Extended Bose–Hubbard model on the triangular lattice at filling 1

Each site of the infinite triangular lattice holds any number of bosons, n = b†b. A site has 6 neighbours.
H = −Σ_⟨ij⟩ K_ij + ¼ Σ_⟨ij⟩ n_i n_j + Σ u_i, with K_ij = b_i†b_j + h.c. and u = 3n(n − 1).
Bound e, the lowest energy per site at mean density ⟨n⟩ = 1.

Bounds and percentage ranges are rounded outwards (lower ends down, upper ends up). Gaps and other percentages come from the printed numbers.

Anderson's bound writes H as a sum of overlapping cluster Hamiltonians h, each at least its lowest level. Single bonds need no chemical potential here. Each h conserves N = Σ n, so small N can be diagonalized (levels at or near the minimum are rounded down, to certified floors). For the tail of large N, h is bounded by a sum of one-site floors, since ±K_ij ≤ n_i + n_j, and n_i n_j ≥ 0.
A bond has h = −K₁₂ + ¼n₁n₂ + (1/6)(u₁ + u₂). On |1, 1⟩, |2, 0⟩ (symmetrized) it is [1/4, −2; −2, 1]. For N = 0…4 the lowest levels are 0, −1, −1.4099, −1.212, −0.402. For whole n the floor is 0.5n² − 1.5n ≥ n − 3 on each end, so h ≥ N − 6, which is at least −1 from N = 5 on. So e ≥ 3 × (−1.4099) ≥ −4.230.

For the star of bonds around a site, let h be 0.58u − 0.2n at the centre, plus the mean of 0.42u + 0.5n − 3K + 0.75n n_centre over its 6 neighbours. For N = 0…10 the lowest levels are 0, −1.291, −1.959, −2.413, −2.723, −2.918, −3.013, −3.0144, −2.927, −2.754, −2.498, and none is below −2.159 from there to N = 19. For whole n the floor is 1.74n² − 4.94n ≥ 0.6n − 4.12 on the centre and 0.21n² − (47/75)n ≥ 0.6n − 1.79 on each of 6 tips, so h ≥ 0.6N − 14.86, which is at least −2.86 from N = 20 on. The stars add up to H with u replaced by u + 0.3n, so e ≥ −0.3 − 3.0144 ≥ −3.315.

Trial states bound e from above. The best Gutzwiller product of one-site states that was found has probabilities P(0), P(1), … ≈ 0.262, 0.506, 0.202, 0.028, 0.002, <0.001, … with |⟨b⟩| = 0.96. From its unrounded amplitudes, on-site energy 1.771, neighbours' interaction 0.75 and hopping −5.532 give e ≤ −3.011. Products of clusters of 2 sites, holding 1/6 of the bonds, give −3.023. Those of 3 sites, holding 1/3 of the bonds, give −3.039. Those of 4 sites, holding 5/12 of the bonds, give −3.048.

In the table, a cluster's bonds first have equal weights within a class, each with its share of its ends. Then each u, n, K_ij and n_i n_j gets its own weight. The chemical potential is optimized for every entry. Sectors up to the listed N are certified one by one, on symmetric states, which hold the lowest level by Perron–Frobenius. A star's rim is the bonds among its tips. Gaps from the reweighted bounds to −3.048 are relative to T = 5.53, the size of the hopping energy in the cluster product.
clusters | sites | N ≤ | states in the largest sector | e ≥ (equal) | e ≥ (reweighted) | gap | seconds
bonds | 2 | 24 | 13 | −4.230 | −4.230 | 21% | 0.09
triangles | 3 | 8 | 10 | −3.770 | −3.770 | 13% | 0.04
two triangles on one bond | 4 | 10 | 91 | −3.574 | −3.563 | 9.3% | 0.2
stars | 7 | 21 | 1844 | −3.322 | −3.315 | 4.8% | 1
stars with their rims | 7 | 21 | 25699 | −3.356 | −3.315 | 4.8% | 13

Once averaged over the lattice's symmetries, a state has the same ⟨n⟩, ⟨u⟩ and ⟨K⟩ throughout each class, and reweighting exploits that. The optimum of the equally weighted stars has these uncertified averages:
part | averages | its best share of the class's u or K
α: 1 site of degree 6 | ⟨n⟩ = 1.00, ⟨u⟩ = 1.72 | 0.58
β: 6 sites of degree 1 | ⟨n⟩ = 1.00, ⟨u⟩ = 1.55 | 0.42
6 bonds α–β | ⟨K⟩ = 1.88 | 1.00
After reweighting, ⟨u⟩ = 1.64 on sites and ⟨K⟩ = 1.88 on bonds. Leaving the weights of n or of u unoptimized gives −3.316 or −3.322. With all weights free, also making equivalent sites agree on every P(n) up to n = 4 adds nothing visible. At the reweighted optimum (−3.315) the 7-site cluster has N = 7, and P(n) ≈ 0.249, 0.526, 0.202, 0.022, 0.001, <0.001, … on a site of degree 6, against 0.260, 0.510, 0.202, 0.027, 0.001, <0.001, … in the cluster product. Thus −3.315 ≤ e ≤ −3.048, and the Gutzwiller bound is too high by 0.66% to 5.5% of T.

With the hopping scaled by s, using reweighted stars:
s | e ≥ | Gutzwiller e ≤ | its largest |⟨b⟩|
1/4 | 0.458 | 0.626 | 0.67
1/2 | −0.614 | −0.383 | 0.89
3/4 | −1.927 | −1.653 | 0.94
5/4 | −4.738 | −4.411 | 0.97
3/2 | −6.182 | −5.836 | 0.98
2 | −9.105 | −8.731 | 0.99
As e is concave in s, the true hopping energy at s = 1 is at least (−9.105 + 3.048)/1 = −6.057 and at most (−3.048 + 0.614)/0.5 = −4.868.